Can one electron bind four equal nuclei as a rectangle? Bounding the critical charge with a few certificates

An electron moves around these fixed nuclei, whose positions in bohr are R times these (x, y, z):
  1: charge 1 at (0.7, 0.5, 0)
  2: charge 1 at (0.7, −0.5, 0)
  3: charge 1 at (−0.7, 0.5, 0)
  4: charge 1 at (−0.7, −0.5, 0)
E(R) is the ground-state energy. In atomic units, without the constant repulsion between the nuclei, H = −∇²/2 + V, where V is the sum over the nuclei of −(charge)/(distance from the nucleus). Write Δ for ∇².

The nuclei repel with an energy C/R, where C, the sum of their inverse distances at R = 1, is just over 4.591. If every nucleus has charge Z ≤ 2 instead, and all distances are divided by Z, the total energy is Z²(E(R) + ZC/R). An atom and bare nuclei far apart have −Z²/2. So the shape is bound only if
  ZC < −R(E(R) + 1/2).
Variational calculations with many Gaussians find the right side largest near R = 2.1, where E ≈ −1.8190 makes it 2.770 (computed). So the condition can be met up to about Z = 0.603. The task is to prove, without a basis set, that the right side is at most K = 2.86 for every R up to 10.

A few values of R are enough. With lengths in units of R, R²H is the kinetic energy plus R times a fixed potential, so R²E(R) is a minimum of linear functions of R. It is therefore concave, and lies above its chords. It is 0 at R = 0. The claim is that it lies above the parabola −R²/2 − KR. If a proved bound E ≥ e puts it above by a margin
  m = R²(1/2 + e) + KR,
call √(2m) that point's radius. The chord between two points R₁ < R₂ stays above the parabola if R₂ − R₁ is at most the sum of their radii, since the tangent from each point touches the parabola one radius away. So it is enough to cover the range from 0 to 10 with intervals of these radii, the last of them centred at 10 or beyond.

The local energy of φ = exp(−S) is
  W = Hφ/φ = V + ΔS/2 − |∇S|²/2.
For any state ψ, integration by parts gives ⟨ψ|H − W|ψ⟩ = ∫|∇ψ − ψ∇φ/φ|²/2 ≥ 0, so E ≥ inf W (Barta's inequality). Here S must be finite inside the region. It may have cusps, but no kink across a surface, which would add a delta function to W. “Proved” means that W ≥ the bound was verified for all configurations by interval arithmetic on boxes, with 1/r as a coordinate far away, and with each pole bounded through its coefficient. Proved bounds on E, and their radii, are rounded down.

Terms that are alike share a coefficient, and are written as sums:
  Σ is over all the nuclei
  Σ_K is over the pairs (1, 2) and (3, 4), 1.0R apart
  Σ_L is over the pairs (1, 3) and (2, 4), 1.4R apart
  Σ_M is over the pairs (1, 4) and (2, 3), 1.7R apart
Inside a sum, a is the electron's distance from the first nucleus and b from the second. So |∇a| = 1 and Δa = 2/a, and c = ∇a·∇b is the cosine of the angle between the directions to the two nuclei. Also r² = x² + y² + z².

Each new term in S comes from a scan of simple ones, with constants sized from the charges and the variational calculation at that R. Every candidate in turn is added, with all the coefficients roughly optimized, and one is picked by how much of the gap to the computed E it closes, with a penalty for its length. The other candidates shown are sampled afterwards, favouring those that gain, but leaving out any that beat it or nearly tie.

Round 1. Try R = 0.6. There E ≈ −4.10 (computed), which would allow a radius of 0.92. With only the term Σ(a), S loses too much of the margin. Try about 15 candidates for another term, including these:
  term | best bound | radius
  ln(Σ(1/(3 + a))) | −4.66 | 0.66
  ln(Σ(exp(−1.2a))) | −4.22 | 0.87
  1/Σ(1/(3 + a)) | −4.26 | 0.85
Keep ln(Σ(exp(−1.2a))).
With S = 0.1 Σ(a) − 1.7 ln(Σ(exp(−1.2a))), E ≥ −4.28 is proved.
So m = 0.6²(1/2 − 4.28) + 2.86×0.6 ≈ 0.355, and the radius is at least 0.84, which reaches from 0 to 1.44. The intervals now reach R = 1.44.

Round 2. Step beyond the intervals by about the last radius, and try R = 2.2. There E ≈ −1.759 (computed), which would allow a radius of 0.63. The terms so far give at best −1.901 (computed), which loses too much of the margin. Try about 110 candidates for another term, including these:
  term | best bound | radius
  ln(Σ(exp(−0.5a))) | −1.810 | none
  ln(Σ(exp(−2a))) | −1.833 | none
  Σ_M(1/(5 + ab)) | −1.900 | none
  Σ_L((a − b)⁴) | −1.851 | none
Keep ln(Σ(exp(−0.5a))). That is still too low, so try about 120 candidates for another term, including these:
  term | best bound | radius
  √(5 + r²) | −1.789 | 0.33
  Σ(ln(1 + a)) | −1.797 | 0.17
  √(0.5 + r²) | −1.809 | none
  Σ_M((a − b)²) | −1.801 | none
Keep √(5 + r²). That is still too low, so try about 100 candidates for another term, including these:
  term | best bound | radius
  Σ_K(ln(5 + (a − b)²)) | −1.773 | 0.51
  Σ_L(1/(a² + b²)) | −1.779 | 0.45
  Σ_L(1/(a + b)) | −1.780 | 0.44
  Σ_M(1/(a + b)) | −1.786 | 0.37
Keep Σ_K(ln(5 + (a − b)²)).
With S = −0.31 Σ(a) − 0.3 ln(Σ(exp(−1.2a))) − 3.5 ln(Σ(exp(−0.5a))) + 0.8√(5 + r²) + 0.064 Σ_K(ln(5 + (a − b)²)), E ≥ −1.774 is proved.
So m = 2.2²(1/2 − 1.774) + 2.86×2.2 ≈ 0.126, and the radius is at least 0.5, which reaches from 1.7 to 2.7. That leaves a hole between 1.44 and 1.7.

Round 3. Try R = 1.6, inside the hole. There E ≈ −2.210 (computed), which would allow a radius of 0.63.
With S = −0.319 Σ(a) − 0.4 ln(Σ(exp(−1.2a))) − 4 ln(Σ(exp(−0.5a))) + 0.8√(5 + r²) + 0.08 Σ_K(ln(5 + (a − b)²)), E ≥ −2.241 is proved.
So m = 1.6²(1/2 − 2.241) + 2.86×1.6 ≈ 0.119, and the radius is at least 0.48, which reaches from 1.12 to 2.08. The intervals now reach R = 2.7.

Round 4. Step beyond the intervals by about the last radius, and try R = 3.1. There E ≈ −1.371 (computed), which would allow a radius of 1.0.
With S = −0.154 Σ(a) − 0.26 ln(Σ(exp(−1.2a))) − 2.5 ln(Σ(exp(−0.5a))) + 0.4√(5 + r²) + 0.05 Σ_K(ln(5 + (a − b)²)), E ≥ −1.397 is proved.
So m = 3.1²(1/2 − 1.397) + 2.86×3.1 ≈ 0.246, and the radius is at least 0.7, which reaches from 2.4 to 3.8. The intervals now reach R = 3.8.

Round 5. Step beyond the intervals by about the last radius, and try R = 4.4. There E ≈ −1.077 (computed), which would allow a radius of 1.7.
With S = −0.08 Σ(a) − 0.22 ln(Σ(exp(−1.2a))) − 2 ln(Σ(exp(−0.5a))) + 0.2√(5 + r²) + 0.03 Σ_K(ln(5 + (a − b)²)), E ≥ −1.103 is proved.
So m = 4.4²(1/2 − 1.103) + 2.86×4.4 ≈ 0.910, and the radius is at least 1.34, which reaches from 3.06 to 5.74. The intervals now reach R = 5.74.

Round 6. Step beyond the intervals by about the last radius, and try R = 7. There E ≈ −0.835 (computed), which would allow a radius of 2.7.
With S = −0.03 Σ(a) − 0.27 ln(Σ(exp(−1.2a))) − 1.5 ln(Σ(exp(−0.5a))) + 0.09√(5 + r²) + 0.02 Σ_K(ln(5 + (a − b)²)), E ≥ −0.849 is proved.
So m = 7²(1/2 − 0.849) + 2.86×7 ≈ 2.92, and the radius is at least 2.41, which reaches from 4.59 to 9.41. The intervals now reach R = 9.41.

Round 7. The end of the range needs a certificate of its own, so try R = 10. There E ≈ −0.730 (computed), which would allow a radius of 3.3.
With S = −0.01 Σ(a) − 0.02 ln(Σ(exp(−1.2a))) − 2 ln(Σ(exp(−0.5a))) + 0.04√(5 + r²) + 0.007 Σ_K(ln(5 + (a − b)²)), E ≥ −0.74 is proved.
So m = 10²(1/2 − 0.74) + 2.86×10 ≈ 4.60, and the radius is at least 3.03, which reaches from 6.97 to 13.03. The intervals now reach R = 13.03.

These 7 certificates prove E(R) ≥ −1/2 − 2.86/R for all R ≤ 10. So at none of those sizes can one electron bind this shape if 0.623 ≤ Z ≤ 2, where the lower end is just over K/C. In particular, H₄³⁺ is not bound in this shape at any of these sizes.